Lower bounds from spin-reflection positivity for a seven-site cluster with 13 bonds in the attractive Hubbard model

The seven sites have one orbital each, and the 13 bonds are 1–2–…–7, 1–3, 1–4, 1–5, 2–4, 2–5, 3–5 and 4–6. The Hamiltonian is H = −t Σ hᵢⱼ + U Σ nᵢ↑nᵢ↓, where hᵢⱼ = Σσ (c†ᵢσ cⱼσ + h.c.) hops along a bond. Here t = 1 and U = −2, so energies are in units of t.

E(N) is the lowest energy of this finite lattice model with N electrons. We certify E(8) and its even neighbours.

Bounds are rounded outwards (lower ones down, upper ones up), unless marked ≈. Differences and percentages come from the printed numbers, and errors marked < are rounded up.

Every multiplet of 8 electrons has a state with four of each spin. Its amplitudes form a 35×35 matrix W, indexed by the up and down occupations a and b. H acts as L(W) = TW + WT + D∘W, where T is the one-body operator for four spinless fermions, ∘ multiplies entries and D(a, b) = −2a·b. So D is minus a Gram matrix.

Replacing a Hermitian W by |W| can't raise that term and changes no other, so some lowest state has W₀ ⪰ 0 (Lieb). If W ≻ 0 and L(W) ⪰ eW, then E(8) tr(W₀W) = tr(W₀L(W)) ≥ e tr(W₀W). This matrix form of Barta's bound needs only 35×35 factorizations for 1,225 amplitudes. The one-electron levels are −4.214, −1.149, 0.427, 1 (three times) and 1.935. W = 1 has L(W) = 2T − 8, so the lowest four give e ≈ 2×(−3.936) − 8 = −15.872. The best determinant found gives −13.59294 and a converged Lanczos vector −13.98177. Errors below are measured from the latter, as shares of the correlation energy between the two, 0.38883.

The matrix exp(−βT) is a number-projected BCS state, and multiplying its entries by exp(−gD), a Gutzwiller factor, keeps it positive. With tr W² = 1 and δ = 10⁻⁷ added to the diagonal, the largest e and the Rayleigh quotient bracket E(8) (a dash is below −100):

β | g = 0 | g = 0.05 | g = 0.1 | g = 0.2 | g = 0.3
0.3 | [−14.56, −12.8] | [−14.64, −12.6] | [−14.71, −12.4] | [−14.86, −11.9] | [−15.0, −11.4]
0.5 | [−20.5, −13.40] | [−14.34, −13.34] | [−14.41, −13.22] | [−14.57, −12.8] | [−14.73, −12.3]
0.7 | [−65, −13.57] | [−16.5, −13.59] | [−14.26, −13.54] | [−14.41, −13.28] | [−14.58, −12.8]
1.5 | [–, −13.67] | [−31, −13.78] | [−16.6, −13.83] | [−14.26, −13.73] | [−14.38, −13.43]
3 | [–, −13.62] | [−38, −13.76] | [−21.4, −13.83] | [−17.4, −13.80] | [−15.9, −13.56]
10 | [–, −13.53] | [−66, −13.68] | [−55, −13.77] | [−49, −13.77] | [−47, −13.56]

The best lower bound here, at β = 0.7 and g = 0.1, errs by 72%, and the best upper bound, at β = 3 and g = 0.1, by 39%. The latter state's own lower bound is worse than that of W = 1. Lanczos vectors grown from W = 1 needn't be positive, so δ is tuned for their lower bounds.

steps | least eigenvalue of W | δ | E(8) ≥ | error | E(8) ≤ | error
4 | −0.02 | 0.03 | −14.24 | 66% | −13.574 | 105%
8 | −0.005 | 0.1 | −14.33 | 90% | −13.934 | 12%
12 | −0.002 | 0.03 | −14.43 | 115% | −13.967 | 3.8%
16 | −0.001 | 0.01 | −14.21 | 59% | −13.9804 | 0.35%
24 | 3×10⁻⁴ | 3×10⁻⁴ | −13.9879 | 1.6% | −13.98177 | <0.003%

After 51 Lanczos steps, W's eigenvalues begin 0.670, 0.670, 0.191, 0.130 and 0.123. With δ = 10⁻⁷ it proves −13.98178 ≤ E(8) ≤ −13.98177, in 0.02 s. Other sectors go the same way.

N | size of W | free electrons | E(N) ≥ | E(N) ≤ | E(N) − E(N − 2)
2 | 7 | −8.428 | −8.8599 | −8.8598 | –
4 | 21 | −10.726 | −12.3146 | −12.3145 | [−3.4548, −3.4546]
6 | 35 | −9.872 | −13.5628 | −13.5627 | [−1.2483, −1.2481]
8 | 35 | −7.872 | −13.9818 | −13.9817 | [−0.4191, −0.4189]
10 | 21 | −5.872 | −14.3578 | −14.3577 | [−0.3761, −0.3759]
12 | 7 | −3.872 | −14.5847 | −14.5846 | [−0.2270, −0.2268]

So at N = 8 the next pair costs 0.0428 to 0.0432 more than the last, against 0.000 for free electrons.